Sum-rule bounds on the polarizability of BS⁺

BS⁺ has a bond of 1.58 Å, with z pointing from B to S. Ĥ is the Coulomb Hamiltonian of 8 electrons (12 more are frozen) in 8 orbitals: 5σ² 6σ² 2π⁴ of Hartree–Fock (RHF) in aug-cc-pVDZ, and the 4 virtual combinations spanning their coupled response to an electric field along z. Its rounded integrals define a finite-basis problem, not the continuum one. Energies are in Eh, with totals counted from E(RHF) = −421.747 Eh. The Fock levels are 5σ −1.275 (68% on S), 6σ −0.836 (71% on S), 2π −0.697 (67% on S), v₁ −0.359 (88% on B), v₂ −0.154 and v₃ 0.213. Percentages are uncertified weights of orbitals on atoms and, below, of vectors in excitations i → a of the RHF determinant (only the largest are listed).

ψ is the lowest of 492 ¹A₁ states (in C₂v). An excited state n, at ω above it, has strength s = |⟨n|Z|ψ⟩|², where Z sums the electrons' coordinates. Bound α_zz = 2Σs/ω in atomic units, from the sums m_k = Σsωᵏ, which are expectation values in ψ, and a sharp floor under ω. Bounds are rounded outwards. Widths are taken from the printed bounds; other table entries, intermediate steps and diagnostics use unrounded values.

Z takes ψ into 491 excited ¹A₁ states, as 50% 2π → v₂, 32% 6σ → v₁ and 7.6% 6σ → v₃. The lowest (77% 6σ → v₁) has ω ≥ Δ = 0.185. Both ψ and Δ come from an untimed diagonalization, and are then verified. The sums are m₀ = 7.97617, m₁ = 3.61999, m₂ = 1.89965 and m₃ = 1.16944. Putting every ω at Δ gives Unsöld's α_zz ≤ 2m₀/Δ = 15.952/0.185 ≈ 86.3. The mean is a₁ = m₁/m₀ = 0.45385, so by convexity α_zz ≥ 15.952/0.45385 ≈ 35.1. With the variance b₁² = m₂/m₀ − a₁² ≈ 0.03219, the worst case is a 2×2 matrix with elements a₁, b₁ and a* that has one level at Δ. That needs a* = 0.185 + 0.03219/(0.45385 − 0.185) ≈ 0.3047, so α_zz ≤ 15.952/(0.45385 − 0.03219/0.3047) ≈ 45.9. From m₃ the true element is a₂ ≈ 0.7431, and 15.952/(0.45385 − 0.03219/0.7431) ≈ 38.8 is a lower bound again. In general the sums through m_2k fix k Lanczos steps, and α_zz = 2m₀/(a₁ − b₁²/(a₂ − b₂²/…)). As the derivatives of 1/ω alternate in sign, this is too low when cut off after a_k (Gauss), and too high when closed by the a* that puts a pole at Δ (Radau):
k | a_k | b_k | a* | α_zz ≥ | ≤ | width/middle
1 | 0.4539 | 0.1794 | 0.3047 | 35.1 | 45.9 | 27%
2 | 0.7431 | 0.4579 | 0.6633 | 38.8 | 42.2 | 8.4%
3 | 1.458 | 0.8889 | 1.179 | 39.8 | 41.3 | 3.7%
4 | 1.739 | 0.8324 | 1.423 | 40.52 | 41.11 | 1.4%
5 | 1.896 | 0.8651 | 1.766 | 40.88 | 41.07 | 0.46%
6 | 2.281 | 0.8396 | 1.553 | 41.010 | 41.058 | 0.12%
7 | 2.548 | 1.144 | 1.500 | 41.035 | 41.054 | 0.046%
8 | 2.863 | 1.305 | 1.434 | 41.0426 | 41.0504 | 0.019%

The 8 steps take 2 ms. At k = 2, Gauss puts the rounded strengths 6.491 at 0.368 and 1.485 at 0.829, and Radau 1.504 at 0.185, 6.211 at 0.488 and 0.262 at 1.187. The uncertified spectrum's main lines are 0.991 at 0.186 (77% 6σ → v₁), 5.15 at 0.423 (83% 2π → v₂) and 0.689 at 0.771 (80% 6σ → v₃). Radau's pole at Δ gives 39% of its bound, and the real level 26% of α_zz. The upper side has 33% of the unrounded slack. The oscillator strengths sum to 2m₁ = 7.24, against 8 active electrons.

For comparison, coupled Hartree–Fock with all electrons and all of aug-cc-pVDZ gives α_zz = 36.0 (uncertified). At a frequency ν < 0.185, 2/ω becomes 1/(ω − ν) + 1/(ω + ν). At k = 8, the ν² coefficient of α_zz lies in [469.3, 472.2], and α_zz(ν) in:
ν | k = 1 | k = 2 | k = 8
0.056 | [35.6, 48.7] | [39.7, 44.2] | [42.618, 42.639]
0.11 | [37.3, 61.1] | [42.3, 52.5] | [48.82, 48.97]
0.17 | [40.8, 191.9] | [48.5, 133.9] | [95.2, 104.3]